Cutting a ring of 7 sites with bonds to first and second neighbours into fragments: lower bounds in the Hubbard model

The seven sites have one orbital each, and the 14 bonds are 1–2–…–7, 1–3, 1–6, 1–7, 2–4, 2–7, 3–5, 4–6 and 5–7. The Hamiltonian is H = −t Σ hᵢⱼ + U Σ nᵢ↑nᵢ↓, where hᵢⱼ = Σσ (c†ᵢσ cⱼσ + h.c.) hops along a bond. Here t = 1 and U = 3, so energies are in units of t.

We bound E₀, the lowest energy of this finite lattice model with six electrons, using interacting pieces of at most six sites.

Bounds are rounded outwards (lower ones down, upper ones up), unless marked “about”. Gaps and percentages come from the printed numbers.

From above, the best determinant found, which breaks spin symmetry with |n↑ − n↓| up to 0.37, gives −7.368 and a Lanczos vector of spin 0 over 1225 determinants gives E₀ ≤ −8.233, with a hopping energy of −10.4. For a lower bound, put xᵢ = nᵢ − 1 and qᵢ = xᵢ²/2. Since Σxᵢ = −1, the on-site terms equal 3Σqᵢ − 1.5, and any multiple μ(Σxᵢ + 1) can be subtracted. If H is cut into pieces, E₀ is at least the sum of their lowest eigenvalues, each taken over all electron numbers N and spins S (Anderson's bound).

Start with the stars (a site and its neighbours). Each term is shared equally among those of the seven pieces that contain it. Here μ = 0, which leaves a constant of −1.5. Like pieces share a row.

piece | how many | N, S | energy ≥
−0.25(h₁₂ + h₂₃ + h₃₄ + h₄₅) − (1/3)(h₁₃ + h₂₄ + h₃₅) + 0.6(q₁ + q₂ + q₃ + q₄ + q₅) | 7 | 5, 1/2 | −1.274

So E₀ ≥ −1.5 − 7×1.274 = −10.418. The pieces' ground states disagree: ⟨h₁₂⟩ is 0.54 in {1, 2, 3, 4, 7} but 1.09 in {1, 2, 5, 6, 7} (the symmetry-averaged trial state has 1.15), and ⟨q₁⟩ is 0.170 in {1, 2, 3, 4, 7} but 0.200 in {1, 2, 3, 6, 7} (the trial state has 0.175). Moving a little of a term to the piece where it contributes the higher energy raises the sum.

The next table tunes the shares, then adds a free-electron piece that spans the whole graph (its minimum is −Σ|one-electron levels|), and then lets overlapping pieces trade terms Sᵢ·Sⱼ, xᵢxⱼ and longer hops that cancel in the sum. Each entry has its own tuned μ.

pieces | how many | sites in each | equal | tuned | free piece | trades | gap/hopping energy | seconds
bonds | 14 | 2 | −20.600 | −20.600 | −10.141 | −10.141 | 18% | 0.1
stars | 7 | 5 | −10.321 | −9.807 | −8.853 | −8.647 | 4.0% | 0.5
connected triples | 28 | 3 | −16.355 | −13.663 | −9.452 | −9.452 | 12% | 0.4
triangles and squares | 14 | 3–4 | −13.682 | −12.166 | −9.452 | −9.072 | 8.1% | 0.3
connected sets of four | 35 | 4 | −13.230 | −10.595 | −9.040 | −8.942 | 6.8% | 1.4
fused triangles and squares (joined in pairs where they share a bond) | 7 | 6 | −9.021 | −8.556 | −8.537 | −8.296 | 0.61% | 6.1

For the fused triangles and squares, the three steps remove 59%, 2% and 31% of the equal shares' gap. Without the free piece, the tuned bonds, connected triples and triangles and squares do worse than simply dropping U, which gives about −11.21.

Here is a whole certificate on the fused triangles and squares, with the shares from the column “trades” rounded. Here μ = −0.12, which leaves a constant of −1.38. One piece is left with no terms. Copies are images under the symmetries of H. A piece's slack is its mean in the symmetry-averaged trial state less its bound.

piece | copies | N, S | energy ≥ | slack
−0.16(h₁₂ + h₅₆) − 0.2(h₁₃ + h₄₆) + 0.04(h₁₄ + h₃₆) + 0.01(h₁₅ + h₂₆) − 0.14h₁₆ − 0.18(h₂₃ + h₄₅) − 0.23(h₂₄ + h₃₅) − 0.1h₂₅ − 0.32h₃₄ + 0.19(q₁ + q₆) + 0.47(q₂ + q₅) + 0.84(q₃ + q₄) + 0.07(x₁ + x₆) − 0.01(x₂ + x₅) − 0.11(x₁x₂ + x₅x₆) − 0.05(x₁x₃ + x₄x₆) − 0.04(x₁x₄ + x₃x₆) − 0.02(x₁x₅ + x₂x₆) − 0.12x₁x₆ + 0.05(x₂x₃ + x₄x₅) + 0.11(x₂x₄ + x₃x₅) + 0.12(x₂x₅ + x₃x₄) − 0.07(S₁·S₂ + S₅·S₆) − 0.03(S₁·S₃ + S₄·S₆) + 0.1(S₁·S₄ + S₃·S₆) − 0.04(S₁·S₅ + S₂·S₃ + S₂·S₆ + S₄·S₅) + 0.02(S₁·S₆ + S₂·S₄ + S₃·S₅) − 0.12S₂·S₅ + 0.22S₃·S₄ | 7 | 5, 3/2 | −0.999 | 0.020

So E₀ ≥ −1.38 − 7×0.999 = −8.373. The best entry in the table of all the cuts gives −8.296 ≤ E₀ ≤ −8.233.